Casimir inequalities for a spin-(½, 1, ½, 2, 1) Heisenberg strip with five sites, one triangle and one square per cell

Each cell n ∈ ℤ has spins aₙ, bₙ, cₙ, dₙ and fₙ of lengths ½, 1, ½, 2 and 1 (ħ = 1), and

H = Σₙ [4 (aₙ·bₙ + fₙ·cₙ₊₁ + aₙ·cₙ + bₙ·dₙ + dₙ·fₙ + fₙ·bₙ₊₁) + 3 (bₙ·fₙ + cₙ·aₙ₊₁)].

Bound the ground-state energy per cell, e, in exact rationals by adding angular momenta.

Bounds and percentage ranges are rounded outwards (lower ends down, upper ends up), but a fraction's decimal after ≈ is rounded to the nearest. The gap and percentages come from the printed bounds.

Averaged over n, let x = ⟨aₙ·bₙ + fₙ·cₙ₊₁⟩/2, y = ⟨aₙ·cₙ⟩, z = ⟨bₙ·dₙ + dₙ·fₙ⟩/2, u = ⟨bₙ·fₙ⟩, v = ⟨cₙ·aₙ₊₁⟩ and w = ⟨fₙ·bₙ₊₁⟩, so that e = 8x + 4y + 8z + 3u + 3v + 4w. A block here is two groups of spins, with one coupling inside each and one between them. The pairs in a group of total length A add up to [A(A + 1) − Σs(s + 1)]/2, and groups of lengths A ≥ B have a scalar product in [−B(A + 1), AB]. A block's lowest level, averaged over its images under the lattice's symmetries, is a linear inequality on the means, and a linear program combines these.

Single bonds give x ≥ −1, y ≥ −3/4, z ≥ −3, u ≥ −2, v ≥ −3/4 and w ≥ −2, so e ≥ −8 − 3 − 24 − 6 − 9/4 − 8 = −205/4 = −51.25.

Blocks of three spins:
- a₁·(b₁ + c₁) ≥ −½×(3/2 + 1), so x + y ≥ −5/4 (the last optimum had −7/4).
- a₂·(c₁ + b₂) ≥ −½×(3/2 + 1), so x + v ≥ −5/4 (was −7/4).
- With b₁ + f₁ of length 0, 1 or 2, 2 d₁·(b₁ + f₁) + 3 b₁·f₁ is at least 0 − 6 = −6, −6 − 3 = −9 or −12 + 3 = −9, so 4z + 3u ≥ −9 (was −18).
- f₁·(d₁ + b₂) ≥ −1×(3 + 1), so z + w ≥ −4 (was −5).
Then e = x + 4(x + y) + 3(x + v) + (4z + 3u) + 4(z + w) ≥ −1 − 5 − 15/4 − 9 − 16 = −139/4 = −34.75. An optimal point is x = −1, y = −1/4, z = −5/2, u = 1/3, v = −1/4, w = −3/2.

Blocks of four spins:
- a₂·(c₁ + b₂ + c₂) ≥ −½×(2 + 1), so x + y + v ≥ −3/2.
- f₁·(d₁ + b₂ + c₂) ≥ −1×(7/2 + 1), so x + z + w ≥ −9/2 (was −5).
Then e = (x + y) + 3(x + y + v) + 4(x + z + w) + (4z + 3u) ≥ −5/4 − 9/2 − 18 − 9 = −131/4 = −32.75. An optimal point is x = −1/2, y = −3/4, z = −3, u = 1, v = −1/4, w = −1. Such blocks of five or six gain nothing in x, y, z, u, v and w alone.

Bring in the uncoupled p = ⟨bₙ·cₙ + fₙ·aₙ₊₁⟩/2, q = ⟨cₙ·dₙ + dₙ·aₙ₊₁⟩/2, r = ⟨aₙ·dₙ + dₙ·cₙ₊₁⟩/2 and t = ⟨dₙ·bₙ₊₁ + fₙ·dₙ₊₁⟩/2, which must cancel in the end:
- With a₂ + b₂ + c₂ of length 0, 1 or 2, −d₁·(a₂ + b₂ + c₂) + a₂·b₂ + a₂·c₂ + b₂·c₂ is at least 0 − 7/4 = −7/4, −2 − 3/4 = −11/4 or −4 + 5/4 = −11/4, so x + y + p − q − r − t ≥ −11/4.
- With d₁ + b₂ + c₂ of length ½, 3/2, 5/2 or 7/2, 7 f₁·(d₁ + b₂ + c₂) + 2 (d₁·b₂ + d₁·c₂ + b₂·c₂) is at least −7 − 8 = −15, −35/2 − 5 = −45/2, −49/2 + 0 = −49/2 or −63/2 + 7 = −49/2, so 7x + 7z + 7w + 2p + 2r + 2t ≥ −49/2.
- With c₁ + a₂ of length 0 or 1, d₁·(c₁ + a₂) + 3 c₁·a₂ is at least 0 − 9/4 = −9/4 or −3 + 3/4 = −9/4, so 3v + 2q ≥ −9/4.
- b₁·c₁ ≤ ½×1, so p ≤ 1/2.
Then e = (11/7)(x + y) + (9/7)(x + y + v) + (8/7)(x + y + p − q − r − t) + (4/7)(7x + 7z + 7w + 2p + 2r + 2t) + (4z + 3u) + (4/7)(3v + 2q) − (16/7)p ≥ −55/28 − 27/14 − 22/7 − 14 − 9 − 9/7 − 8/7 = −909/28 ≈ −32.4643. An optimal point is x = −15/28, y = −5/7, z = −41/21, u = −25/63, v = −1/4, w = −163/84, p = 1/2, q = −3/4, r = 23/28, t = 27/14.

All two-group blocks of up to six among seven consecutive spins (ordered a₁, b₁, c₁, d₁, f₁, a₂, …), with 19 unknowns, give e ≥ −31.5769 from 16 inequalities, a separate certificate that is not printed. The uncoupled p, q, r and t were picked with hindsight, by trying subsets of the means in this program's certificate.

From above, take products of blocks in which two groups at full length are coupled to their least total spin. The projection theorem gives the moments, and a bond between blocks has their product. Periods of 1 and 2 cells were searched.
- Single spins, repeated every two cells: point a₁, d₁, b₂, c₂, f₂ up and b₁, c₁, f₁, a₂, d₂ down. Then x = −1/2, y = −1/4, z = −2, u = 1, v = 1/4 and w = −1, so e ≤ −85/4 = −21.25.
- Pairs, repeated every two cells: couple d₁ with f₁ to total spin 1, pointing up, so that ⟨d₁·f₁⟩ = −3, ⟨dᶻ₁⟩ = 3/2 and ⟨fᶻ₁⟩ = −1/2; likewise d₂ with b₂, pointing down; couple a₂ with c₂ to a singlet, so that ⟨a₂·c₂⟩ = −3/4; point a₁, f₂ up and b₁, c₁ down. Then x = (−2×1/2 + 2×0)/4 = −1/4, y = (−1/4 − 3/4)/2 = −1/2, z = (−2×3 − 2×3/2)/4 = −9/4, u = 1/2, v = 0 and w = (−1/4 − 1)/2 = −5/8, so e ≤ −23.
- Up to five spins, repeated every two cells: couple f₁ + a₂ + d₂ (spin 7/2) with b₂ + c₂ (spin 3/2) to total spin 2, pointing down, so that, for example, ⟨f₁·c₂⟩ = −9/14, ⟨a₂·c₂⟩ = −9/28, ⟨b₂·d₂⟩ = −18/7, ⟨f₁·b₂⟩ = −9/7, ⟨fᶻ₁⟩ = −6/7, ⟨aᶻ₂⟩ = −3/7, ⟨dᶻ₂⟩ = −12/7, ⟨bᶻ₂⟩ = 2/3 and ⟨cᶻ₂⟩ = 1/3; likewise f₂ + a₃ + d₃ with b₃ + c₃, pointing up. Then x = −9/14, y = −9/28, z = (−2×72/49 − 2×18/7)/4 = −99/49, u = 4/7, v = 1/7 and w = −9/7, so e ≤ −1254/49 ≈ −25.5918.

Numerically, locally translation-invariant density matrices on 8 spins certify e ≥ −29.576 (3 s for the best cluster tried), and a matrix-product state of bond dimension 32 certifies e ≤ −29.121 (1 s). The gap between the rational bounds −31.5769 (from all two-group blocks) and −1254/49 is 5.985, about 21% of |e| ≈ 29.121. By the numerical bounds, the rational lower bound's own error is 33 to 42% of that gap.

The matrix-product state has x = −0.6141, y = −0.5159, z = −2.5137, u = 0.7180, v = 0.0295, w = −1.0694, p = 0.4296, q = −0.7212, r = 0.6886 and t = 1.4447 (uncertified). Its excess over −909/28 is the sum of each inequality's slack times its multiplier:

inequality | slack | multiplier | product
x + y ≥ −5/4 | 0.1200 | 11/7 | 0.1886
x + y + v ≥ −3/2 | 0.3995 | 9/7 | 0.5136
x + y + p − q − r − t ≥ −11/4 | 0.6375 | 8/7 | 0.7286
7x + 7z + 7w + 2p + 2r + 2t ≥ −49/2 | 0.2454 | 4/7 | 0.1402
4z + 3u ≥ −9 | 1.0992 | 1 | 1.0992
3v + 2q ≥ −9/4 | 0.8961 | 4/7 | 0.5121
p ≤ 1/2 | 0.0704 | 16/7 | 0.1609

These products, from the rounded means, add up to 3.3432.

With coupling J on the x, y, z and w bonds, e = 2Jx + Jy + 2Jz + 3u + 3v + Jw. Keep to coupled pairs. Other blocks then matter too:
- With b₁ + f₁ of length 0, 1 or 2, d₁·(b₁ + f₁) + 3 b₁·f₁ is at least 0 − 6 = −6, −3 − 3 = −6 or −6 + 3 = −3, so 2z + 3u ≥ −6.
- f₁·(b₁ + b₂) ≥ −1×(2 + 1), so u + w ≥ −3.
- b₂·(f₁ + a₂) ≥ −1×(3/2 + 1), so x + w ≥ −5/2.

J | optimal x, y, z, u, v, w | e ≥
0 to 3/4 | −1/2, −1/4, 0, −2, −3/4, −1 | −33/4 − (9/4)J
3/4 to 2 | −1/2, −1/4, −3/2, −1, −3/4, −2 | −21/4 − (25/4)J
2 to 3 | −1/2, −1/4, −2, −1/3, −3/4, −2 | −13/4 − (29/4)J
3 to 4 | −1, −1/4, −2, −1/3, −1/4, −3/2 | −7/4 − (31/4)J
4 to 12 | −1/2, −3/4, −3, 1, −1/4, −1 | 9/4 − (35/4)J